Random isotopes in a harmonic cross-linked ladder: the zero-point energy

Atoms of mass 1 on the infinite cross-linked ladder (two legs, with both diagonals in every square) have one displacement x each. A site has 2 leg bonds, 1 rung bond and 2 diagonal bonds. A bond costs ½K(x_i − x_j)², with K = 2 (leg), 1 (rung) and 2 (diagonal), and each site has a tether 4x². Independently, with probability 3/4, each atom has its mass multiplied by 1/2.
Bound the quantum ground-state energy per atom, e, with ħ = 1.

Bounds and ranges, including those in percent, are rounded outwards (lower ends down, upper ends up). Gaps and other percentages come from the printed bounds.

Let ξ = 1 or 2 be the factor on an atom's inverse mass, so that ξ_k = ⟨ξᵏ⟩ = 7/4, 13/4, 25/4, 49/4. With D the force-constant matrix in mass-weighted coordinates, e = ½ tr √D per atom. This is 2.044002 to 2.044003 if every ξ = 1, and 2.890656 to 2.890657 if every ξ = 2. It is jointly concave in the ξ's and, as a trace norm, jointly convex in their square roots. By Jensen's inequality, the uniform crystal with ξ = 7/4 gives e ≤ 2.7040, and that with ξ = 1.717 ≤ ⟨√ξ⟩² gives e ≥ 2.6783. The latter is also the energy of two pure domains, up to rounding.

At most μ₀ = 1 mode per atom can have ω > 0. The moments μ_k = tr Dᵏ per atom are sums over closed walks on the atoms. Staying has the weight 17/m, and stepping along a bond −K/m. Using one atom j times brings a factor ξ_j:
μ₁ = 17ξ₁ = 119/4
μ₂ = 289ξ₂ + 17ξ₁² = 15861/16
μ₃ = 4913ξ₃ + 867ξ₁ξ₂ − 48ξ₁³ = 566081/16
μ₄ = 83521ξ₄ + 19652ξ₁ξ₃ + 9891ξ₂² − 2816ξ₁²ξ₂ + 352ξ₁⁴ = 21085169/16

Now 2e sums ω over the modes, and μ_k sums ω²ᵏ. By Hölder's inequality, e ≤ ½√(μ₀μ₁) ≤ 2.7272 and e ≥ ½√(μ₁³/μ₂) ≥ 2.5768. Polynomials that are nonnegative for ω ≥ 0 and have no odd power beyond ω, summed over the modes, do better:
(ω − 4)²(ω − 6)²(ω² + 20ω + 124) = ω⁶ − 128ω⁴ + 9328ω² − 48000ω + 71424 ≥ 0, so 96000e ≤ 71424μ₀ + 9328μ₁ − 128μ₂ + μ₃, or e ≤ 2.6816.
ω(ω − 5)²(ω − 6)²(151ω³ + 3322ω² + 26431ω + 79860) = 151ω⁸ − 19322ω⁶ + 970471ω⁴ − 28919700ω² + 71874000ω ≥ 0, so 143748000e ≥ 28919700μ₁ − 970471μ₂ + 19322μ₃ − 151μ₄, or e ≥ 2.6639.

Such polynomials with n double roots need the moments up to μ_2n, and the best roots are Gauss nodes. The moments are exact, from an expansion in the fluctuations of ξ with the listed number of terms.
n | μ_2n/μ_(2n−1) | terms | e ≥ | e ≤ | gap/upper bound | seconds from n − 1 to n
2 | 37.2 | 564 | 2.6676 | 2.6812 | 0.51% | 0.003
3 | 39.2 | 2902 | 2.67792 | 2.67941 | 0.056% | 0.007
4 | 40.6 | 11388 | 2.679098 | 2.679260 | 0.0060% | 0.02
5 | 41.7 | 43080 | 2.679227 | 2.679249 | 0.00082% | 0.06
6 | 42.6 | 154264 | 2.679244 | 2.679248 | 0.00015% | 0.2
In all, 2.679244 ≤ e ≤ 2.679248.

The random mixture lies 0.009% to 0.010% above two pure domains, so zero-point motion strictly favours demixing. At other probabilities, with n = 7:
probability | μ₁ | μ₂ | e ≥ | e ≤ | excess over domains
0.1 | 18.7 | 396.27 | 2.128787 | 2.128789 | 0.005% to 0.006%
0.25 | 21.25 | 532.3125 | 2.255916 | 2.255917 | 0.011% to 0.012%
0.5 | 25.5 | 760.75 | 2.467665 | 2.467667 | 0.013% to 0.014%
0.9 | 32.3 | 1130.67 | 2.806113 | 2.806114 | 0.004% to 0.005%